A sum of squares for a multi-spin Ising model in a transverse field on an infinite decorated chain of four sites per cell

Each site has a spin ½ with Pauli matrices X, Y, Z, and a string is a product of these. H is the sum of h over all shifts of the site numbers by multiples of 4. Enclose the ground-state energy per cell, e₀, for
  (a) h = −3Z₁Z₂Z₄Z₅ − 4Z₁Z₃Z₅Z₇ − 4X₁ − 4X₂ − 4X₃ − 2X₄
  (b) h = −3Z₁Z₂Z₄Z₅ − 3Z₁Z₃Z₅Z₇ − 5X₁ − 5X₂ − 5X₃ − 5X₄

Bounds are rounded outwards (lower ones down, upper ones up). Unless stated otherwise, percentages come from the rounded numbers as printed.

(a) Giving each term its own lowest eigenvalue, e₀ ≥ −21. The aim is to write the energy as a constant plus squares A†A, whose means cannot be negative. H is unchanged by shifts. Average the ground state over them, and write ≃ between operators that then have equal means. In A†A, two strings with real coefficients leave a cross term only if they commute, and a relative factor i reverses that. Take
  A₁ = 6 − 4Z₁Z₃Z₅Z₇ − 5X₇ + iY₁Z₃Z₅Z₇
    A₁†A₁ = 78 − 48Z₁Z₃Z₅Z₇ − 60X₇ − 8X₁ − 10Y₁Z₃Z₅Y₇ ≃ 78 − 48Z₁Z₃Z₅Z₇ − 60X₃ − 8X₁ − 10Y₁Z₃Z₅Y₇
  A₂ = 9X₅ − 6X₆ − 3X₈ + 4iZ₁Z₃Y₅Z₇
    A₂†A₂ = 142 − 108X₅X₆ − 54X₅X₈ − 72Z₁Z₃Z₅Z₇ + 36X₆X₈ ≃ 142 − 108X₁X₂ − 54X₁X₄ − 72Z₁Z₃Z₅Z₇ + 36X₂X₄
  A₃ = 9 − 3Z₁Z₂Z₄Z₅ − 3X₁ − 4X₂ − 2X₄ − 2iZ₁Z₃Z₅Y₇
    A₃†A₃ = 123 − 54Z₁Z₂Z₄Z₅ − 54X₁ − 72X₂ − 36X₄ + 24X₁X₂ + 12X₁X₄ + 12Y₁Z₃Z₅Y₇ + 16X₂X₄
Let W = 6A₁†A₁ + A₂†A₂ + 5A₃†A₃, and compare it with the energy term by term:
operator | coefficient in W | in 90h
Z₁Z₂Z₄Z₅ | 5·(−54) = −270 | −270
Z₁Z₃Z₅Z₇ | 6·(−48) − 72 = −360 | −360
X₁ | 6·(−8) + 5·(−54) = −318 | −360
X₂ | 5·(−72) = −360 | −360
X₃ | 6·(−60) = −360 | −360
X₄ | 5·(−36) = −180 | −180
Y₁Z₃Z₅Y₇ | 6·(−10) + 5·12 = 0 | 0
X₁X₂ | −108 + 5·24 = 12 | 0
X₁X₄ | −54 + 5·12 = 6 | 0
X₂X₄ | 36 + 5·16 = 116 | 0
1 | 6·78 + 142 + 5·123 = 1225 | 0
So 90h ≃ W − 1225 − 42X₁ − 12X₁X₂ − 6X₁X₄ − 116X₂X₄. As ⟨W⟩ ≥ 0 and no string's mean exceeds 1 in size, e₀ ≥ (−1225 − 42 − 12 − 6 − 116)/90 = −467/30 ≥ −15.5667.

For an upper bound, start from the state with X₁ = X₂ = X₃ = X₄ = 1, repeated every four sites. With c = cos θ and s = sin θ, U = exp(iθG/2) has U†PU = cP + i·sPG if P anticommutes with G. Apply U, with all its repeats, for
  G = Z₁Z₂Y₄Z₅, c₁ = 40/41, s₁ = 9/41
Only products of the fixed strings have nonzero means in the starting state, so ⟨Z₁Z₂Z₄Z₅⟩ = s₁ = 9/41, ⟨Z₁Z₃Z₅Z₇⟩ = 0, ⟨X₁⟩ = c₁² = 1600/1681, ⟨X₂⟩ = ⟨X₄⟩ = c₁ = 40/41, ⟨X₃⟩ = 1. This gives ⟨h⟩ = −3·(9/41) − 4·(1600/1681) − 4·(40/41) − 4 − 2·(40/41) ≤ −14.3194.

Hence −15.5667 ≤ e₀ ≤ −14.3194, a gap of 8.7% of the trial energy's depth below the spectrum's mean (at 0). A ring of 12 sites gives −14.970 (uncertified). Of the unrounded lower bound's slack in that ring, in shares rounded to add up, the squares in turn hold 29%, 19%, 37%, and the leftover terms 15%.

(b) Term by term, e₀ ≥ −26. Average as before. Take
  A₁ = 6X₅ − 3X₆ − 3X₈ + 2iZ₁Z₃Y₅Z₇
    A₁†A₁ = 58 − 36X₅X₆ − 36X₅X₈ − 24Z₁Z₃Z₅Z₇ + 18X₆X₈ ≃ 58 − 36X₁X₂ − 36X₁X₄ − 24Z₁Z₃Z₅Z₇ + 18X₂X₄
  A₂ = 9 − 2Z₁Z₂Z₄Z₅ − 3X₁ − 3X₂ − 3X₄ − iZ₁Y₃Z₅Z₇
    A₂†A₂ = 113 − 36Z₁Z₂Z₄Z₅ − 54X₁ − 54X₂ − 54X₄ + 18X₁X₂ + 18X₁X₄ + 6Y₁Y₃Z₅Z₇ + 18X₂X₄
  A₃ = 9 − 4Z₁Z₃Z₅Z₇ − 9X₃ + iY₁Z₃Z₅Z₇
    A₃†A₃ = 179 − 72Z₁Z₃Z₅Z₇ − 162X₃ − 8X₁ − 18Y₁Y₃Z₅Z₇
Let W = 3A₁†A₁ + 6A₂†A₂ + 2A₃†A₃:
operator | in W | in 72h
Z₁Z₂Z₄Z₅ | 6·(−36) = −216 | −216
Z₁Z₃Z₅Z₇ | 3·(−24) + 2·(−72) = −216 | −216
X₁ | 6·(−54) + 2·(−8) = −340 | −360
X₂ | 6·(−54) = −324 | −360
X₃ | 2·(−162) = −324 | −360
X₄ | 6·(−54) = −324 | −360
X₁X₂ | 3·(−36) + 6·18 = 0 | 0
X₁X₄ | 3·(−36) + 6·18 = 0 | 0
X₂X₄ | 3·18 + 6·18 = 162 | 0
Y₁Y₃Z₅Z₇ | 6·6 + 2·(−18) = 0 | 0
1 | 3·58 + 6·113 + 2·179 = 1210 | 0
So 72h ≃ W − 1210 − 20X₁ − 36X₂ − 36X₃ − 36X₄ − 162X₂X₄. Thus e₀ ≥ (−1210 − 20 − 36 − 36 − 36 − 162)/72 = −125/6 ≥ −20.8334.

For an upper bound, start from the state with X₁ = X₂ = X₃ = X₄ = 1, repeated every four sites. Apply U, with all its repeats, for
  G = Z₁Z₂Y₄Z₅, c₁ = 40/41, s₁ = 9/41
Then ⟨Z₁Z₂Z₄Z₅⟩ = s₁ = 9/41, ⟨Z₁Z₃Z₅Z₇⟩ = 0, ⟨X₁⟩ = c₁² = 1600/1681, ⟨X₂⟩ = ⟨X₄⟩ = c₁ = 40/41, ⟨X₃⟩ = 1. This gives ⟨h⟩ = −3·(9/41) − 5·(1600/1681) − 5·(40/41) − 5 − 5·(40/41) ≤ −20.1737.

Hence −20.8334 ≤ e₀ ≤ −20.1737, a gap of 3.3% of the trial energy's depth below the spectrum's mean (at 0). A ring of 12 sites gives −20.489. The squares hold 30%, 25%, 33%, and the leftover terms 12%.